The transverse-field Ising model on a polyhedron of 8 triangles and 1 quadrilateral, at Γ = 0.5

With Pauli matrices on 7 sites, H = C − Γ Σ Xᵢ and C = Σ J ZᵢZⱼ over 14 bonds:
J = 1 on 1–2, 1–3, 1–5, 2–3, 2–5, 2–6, 3–4, 3–5, 4–5, 4–6, 4–7, 5–6, 5–7, 6–7
Bound the lowest energy E₀.

Bounds are rounded outwards (lower ones down, upper ones up), and the values g(b) are rounded down before they are summed. Errors come from the printed bounds.

C is least, −6, in 4 configurations, such as {2,4,5} down, which frustrates 1–3, 2–5, 4–5, 6–7. So −6 − 7×0.5 = −9.5 ≤ E₀ ≤ −6. Give each site half of its bonds' energy, of size at most ½Σ|J|. Xᵢ anticommutes with that, so E₀ ≥ −2×√(0.5² + 1.5²) − 4×√(0.5² + 2²) − √(0.5² + 3²) ≥ −14.450. That ignores frustration. Sharing out only 0.1C, and bounding the rest by C's minimum, E₀ ≥ −0.9×6 − 2×√(0.5² + 0.15²) − 4×√(0.5² + 0.2²) − √(0.5² + 0.3²) ≥ −9.182.

No off-diagonal element is positive, so E₀ ≥ min Hψ/ψ over configurations, for any ψ > 0 (Barta). Take ψ = r^(C/2) with r = 0.65. If flipping site i raises C by 2bᵢ, then Hψ/ψ = Σ g(bᵢ) with g(b) = −b/2 − 0.5×0.65ᵇ, which is at least −3.038 at b = 6, −2.09 at 4, −1.638 at 3, −1.212 at 2, −0.825 at 1, −0.5 at 0, −0.27 at −1, −0.184 at −2, −0.321 at −3, −0.802 at −4, −3.63 at −6. The worst configuration at each value of C:
C | configurations | down spins of the worst | Hψ/ψ
−6 | 4 | {2,4,5} | 5g(2) + 2g(1) ≥ −7.71
−4 | 20 | {1,2,4} | g(4) + 2g(2) + g(1) + 2g(0) + g(−1) ≥ −6.609
−2 | 38 | {2,4} | 2g(4) + 2g(0) + 2g(−1) + g(−2) ≥ −5.904
0 | 28 | {1,4} | g(4) + g(3) + g(0) + g(−1) + 3g(−2) ≥ −5.05
2 | 12 | {5} | g(6) + 2g(−1) + 4g(−2) ≥ −4.314
4 | 12 | {1,2} | g(2) + g(1) + g(0) + 2g(−2) + g(−3) + g(−4) ≥ −4.028
6 | 8 | {2} | g(4) + g(−1) + 2g(−2) + g(−3) + 2g(−4) ≥ −4.653
8 | 4 | {1} | g(3) + 2g(−2) + g(−3) + 3g(−4) ≥ −4.733
14 | 2 | {} | 2g(−3) + 4g(−4) + g(−6) ≥ −7.48
So Barta's bound is E₀ ≥ −7.71.

The eigenvector certifies −6.71742 ≤ E₀ ≤ −6.71741. It has mean X ≈ 0.45, and weight ≈ 0.70 on the 4 minima of C. Optimized Barta and Rayleigh bounds, with sizes counted after symmetry, and errors from that upper end relative to the 0.71741 that it gains below −6:
  log ψ ∝ C (1 parameter): −7.700 (137%) and −6.505 (30%)
  a weight per bond (5 parameters): −7.245 (74%) and −6.662 (7.7%)
  + ZᵢZⱼ at distance 2 (8 parameters): −6.894 (25%) and −6.7103 (0.99%)
  + any function of each bᵢ (15 parameters): −6.740 (3.1%) and −6.7138 (0.50%)
Minimizing ⟨H⟩ subject only to ⟨O†O⟩ ≥ 0 needs no enumeration. It gives −6.953 (33%; 27 moments) with O spanned by 1 and single Paulis, −6.953 (33%; 58 moments) with bond ZZ too and −6.7205 (0.43%; 297 moments, 0.2 s) with all bond strings.

The two simple lower bounds at other fields, each retuned, with wC shared out among the sites and the rest bounded by C's minimum:
Γ | w | anticommutation ≥ | r | Barta ≥ | E₀ ≤
0.25 | 0.05 | −7.60 | 0.563 | −6.68 | −6.15
1 | 0.25 | −12.36 | 0.741 | −10.23 | −9.02
3 | 0.7 | −25.07 | 0.872 | −22.64 | −21.89
10 | 1 | −71.46 | 0.954 | −70.60 | −70.31